Exactly solvable pieces for the SU(5) Heisenberg model on a modulated face-centred cubic lattice, J = (2/3, 1, 1/3)

SU(5) spins, each with five colours, sit on an infinite face-centred cubic lattice with a periodic pattern of couplings. Its 3D cell has two sites (A1, A2), and A2(−1,0,0) is A2 shifted by (−1,0,0) cells. Each cell's twelve bonds form three symmetry classes:
class 1, J₁ = 2/3: A1–A2, A1–A2(−1,0,0), A1–A2(0,−1,0), A1–A2(−1,−1,0) (making sheets)
class 2, J₂ = 1: A1–A2(0,0,−1), A1–A2(−1,0,−1), A1–A2(0,−1,−1), A1–A2(−1,−1,−1) (making sheets)
class 3, J₃ = 1/3: A1–A1(1,0,0), A1–A1(0,1,0), A2–A2(1,0,0), A2–A2(0,1,0) (making sheets)
H = Σ J Pᵢⱼ counts each bond once, and Pᵢⱼ swaps two sites' colours. Bound the ground-state energy per site, e.

Decimal bounds are rounded outwards (lower ones down, upper ones up). Gaps and percentages come from the printed numbers.

Let pₖ be the mean of ⟨P⟩ over class k. The classes have 2, 2 and 2 bonds per site, so e = (4/3)p₁ + 2p₂ + (2/3)p₃. An operator inequality on a small piece, averaged over its symmetry copies, constrains p₁, p₂ and p₃ in any state. Minimizing e under such constraints gives a lower bound. A piece's sites are numbered as listed. The sum C of all swaps within a set equals Σ (column − row) over the boxes of its Young diagram, which has at most five rows, and subsets' diagrams combine by the Littlewood–Richardson rule. Diagrams are given by row lengths, in the order of the C terms.

Single bonds allow −1 ≤ p₁, p₂, p₃ ≤ 1, so e ≥ −4, with the optimum p = (−1, −1, −1).

Stars.
(a) On the eight-arm star {A1, A2, A2(−1,0,0), A2(0,−1,0), A2(0,0,−1), A2(−1,−1,0), A2(−1,0,−1), A2(0,−1,−1), A2(−1,−1,−1)}, P₁₂+P₁₃+P₁₄+P₁₅+P₁₆+P₁₇+P₁₈+P₁₉ = C(1…9) − C(2…9) has minimum −4, at [2⁴,1] [2⁴] (C = −12, −8), [3,2,2,1,1] [3,2,2,1] (C = −8, −4), [3,3,1³] [3,3,1,1] (C = −6, −2) and others, and next −3. Its bonds 1–2, 1–3, 1–4, 1–6 (class 1) and 1–5, 1–7, 1–8, 1–9 (class 2) give 4p₁ + 4p₂ ≥ −4, which the last optimum's −8 violates.
(b) The eight-arm star {A1, A1(1,0,0), A1(−1,0,0), A1(0,1,0), A1(0,−1,0), A2(0,0,−1), A2(−1,0,−1), A2(0,−1,−1), A2(−1,−1,−1)} has the levels of (a). Its bonds 1–6, 1–7, 1–8, 1–9 (class 2) and 1–2, 1–3, 1–4, 1–5 (class 3) give 4p₂ + 4p₃ ≥ −4, which the last optimum's −8 violates.
By (a) and (b), e = (1/3)(4p₁ + 4p₂) + (1/6)(4p₂ + 4p₃) ≥ −4/3 − 2/3 = −2, now at p = (0, −1, 0).

Simplices gain nothing, as p = (0, −1, 0) still satisfies both inequalities kept for these pieces: 2p₂ + p₃ ≥ −3, from equal weights on the triangle {A1, A1(1,0,0), A2(0,0,−1)}; and 2p₁ + p₃ ≥ −3, from equal weights on the triangle {A1, A2, A1(1,0,0)}.

Complete multipartite pieces.
(c) On the complete bipartite graph of 2 + 4 sites {A1, A1(1,0,0), A2, A2(0,−1,0), A2(0,0,−1), A2(0,−1,−1)}, P₁₃+P₁₄+P₁₅+P₁₆+P₂₃+P₂₄+P₂₅+P₂₆ = C(1…6) − C(3…6) − C(1,2) has minimum −6, at [2,1⁴] [2,1,1] [1,1] (C = −9, −2, −1), and next −4, for example at [2,2,1,1] [2,2] [1,1] (C = −5, 0, −1). Its bonds 1–3, 1–4, 2–3, 2–4 (class 1) and 1–5, 1–6, 2–5, 2–6 (class 2) give 4p₁ + 4p₂ ≥ −6, which the last optimum's −4 satisfies.
They gain nothing, as p = (0, −1, 0) still satisfies all 12 inequalities kept for these pieces. The others aren't listed here.

Pieces with weighted inner bonds.
(d) On the triangle {A1, A2(0,0,−1), A2(−1,0,−1)}, 2(P₁₂+P₁₃) − P₂₃ = 2C(1…3) − 3C(2,3) has minimum −3, at [1³] [1,1] (C = −3, −1) and [2,1] [2] (C = 0, 1), and next 3, for example at [2,1] [1,1] (C = 0, −1). Its bonds 1–2, 1–3 (class 2) and 2–3 (class 3), counted with their weights, give 4p₂ − p₃ ≥ −3, which the last optimum's −4 violates.
The new optimum also rests on a piece of an earlier kind.
(e) On the twelve-arm star {A1, A2, A1(1,0,0), A1(−1,0,0), A1(0,1,0), A1(0,−1,0), A2(−1,0,0), A2(0,−1,0), A2(0,0,−1), A2(−1,−1,0), A2(−1,0,−1), A2(0,−1,−1), A2(−1,−1,−1)}, P₁₂+P₁₃+P₁₄+P₁₅+P₁₆+P₁₇+P₁₈+P₁₉+P₁,₁₀+P₁,₁₁+P₁,₁₂+P₁,₁₃ = C(1…13) − C(2…13) has minimum −4, at [3⁴,1] [3⁴] (C = −10, −6), [4,3,3,2,1] [4,3,3,2] (C = −6, −2), [4,4,2,2,1] [4,4,2,2] (C = −4, 0) and others, and next −3. Its four class-1, four class-2 and four class-3 bonds give 4p₁ + 4p₂ + 4p₃ ≥ −4, which the last optimum's −4 just meets.
By (a), (e) and (d), e = (1/8)(4p₁ + 4p₂) + (5/24)(4p₁ + 4p₂ + 4p₃) + (1/6)(4p₂ − p₃) ≥ −1/2 − 5/6 − 1/2 = −11/6, now at p = (−1/4, −3/4, 0).

Trial states give upper bounds.
A group of n sites, antisymmetrized in n colours, has P = −1 inside. Between groups of n and m sites with s colours in common, ⟨P⟩ = s/(nm).
Colour {A1, A1(0,1,0), A2(0,0,−1), A2(−1,0,−1)} with 1,2,3,4, {A1(0,0,1), A2(0,−1,0), A1(0,−1,1), A2(−1,−1,0)} with 1,2,4,5 and {A2(0,0,1), A1(0,0,2), A2(−1,0,1), A1(0,1,2)} with 1,2,3,5, and repeat by (2,−1,−1), (1,0,1) and (0,2,0). Then p₁ = (18 × 3/16 + 6 × 1/4)/24 = 13/64, p₂ = (12 × (−1) + 12 × 3/16)/24 = −13/32 and p₃ = (6 × (−1) + 15 × 3/16 + 3 × 1/4)/24 = −13/128, so e ≤ −39/64 < −0.6093.
Colour {A1, A1(1,0,0), A1(0,1,0), A2(0,0,−1), A2(−1,0,−1)} with 1,2,3,4,5 and {A1(0,0,1), A2(−1,0,0), A2(0,−1,0), A1(−1,0,1), A2(−1,−1,0)} with 1,2,3,4,5, and repeat by (1,2,0), (1,0,1) and (1,−1,−1). Then p₁ = 1/5, p₂ = (10 × (−1) + 10 × 1/5)/20 = −2/5 and p₃ = (6 × (−1) + 14 × 1/5)/20 = −4/25, so e ≤ −16/25 = −0.64.
Random colours have e = 4/5, and the second state gains 36/25 on that.

Each row keeps the pieces above it, except in the last column. Gaps run from the exact fractions above to the −16/25 of the second state, relative to that gain.
pieces added | inequalities kept for these pieces (the strongest for each left side) | e ≥ | gap | e ≥ from these and single bonds
single bonds | 6 | −4.0000 | 233% | −4.0000
stars | 22 | −2.0000 | 94% | −2.0000
simplices | 2 | −2.0000 | 94% | −4.0000
complete multipartite pieces | 12 | −2.0000 | 94% | −3.0000
pieces with weighted inner bonds | 213 | −1.8334 | 83% | −2.8572
The last column also rests on:
  4p₂ + 4p₃ ≥ −6, from equal weights on the complete bipartite graph of 2 + 4 sites {A1, A2(0,0,−1), A1(1,0,0), A1(0,1,0), A2(−1,0,−1), A2(0,−1,−1)}
  3p₁ + 4p₃ ≥ −5, from weights 1 (1–3, 1–4, 1–5, 1–6, 2–3, 2–4, 2–5, 2–6) and −1 (1–2) on the 6-site piece {A1, A2, A1(1,0,0), A1(0,1,0), A2(−1,0,0), A2(0,−1,0)}
  3p₂ + 4p₃ ≥ −5, from weights 1 (1–3, 1–4, 1–5, 1–6, 2–3, 2–4, 2–5, 2–6) and −1 (1–2) on the 6-site piece {A1, A2(0,0,−1), A1(1,0,0), A1(0,1,0), A2(−1,0,−1), A2(0,−1,−1)}
  4p₁ + 4p₂ − p₃ ≥ −5, from weights 1 (1–3, 1–4, 1–5, 1–6, 2–3, 2–4, 2–5, 2–6) and −1 (1–2) on the 6-site piece {A1, A1(1,0,0), A2, A2(0,−1,0), A2(0,0,−1), A2(0,−1,−1)}
  for complete multipartite pieces, e = (1/3)(4p₁ + 4p₂) + (1/6)(4p₂ + 4p₃) ≥ −2 − 1 = −3
  for pieces with weighted inner bonds, e = (4/315)(3p₁ + 4p₃) + (74/315)(3p₂ + 4p₃) + (34/105)(4p₁ + 4p₂ − p₃) ≥ −4/63 − 74/63 − 34/21 = −20/7
Of the inequalities kept in all rows together, 238 aren't printed above, as no bound in the table needs them.

So −1.8334 ≤ e ≤ −0.6400. The second state leaves slack 16/5 in (a), 64/25 in (e) and 39/25 in (d). Multiplied by 1/8, 5/24 and 1/6, that is 33.5%, 44.7% and 21.8% of the gap of 179/150. With e ≤ −16/25, single bonds and the lettered inequalities force p₁ ≤ 0.820; −0.800 ≤ p₂ ≤ 0.520.

Varying J₃ alone needs no new inequality. The bound is then a broken line:
J₃ | optimal p | e ≥
0 to 7/12 | (−1/4, −3/4, 0) | −11/6
7/12 to 1 | (0, −4/5, −1/5) | −8/5 − (2/5)J₃
1 to 2 | (0, 0, −1) | −2J₃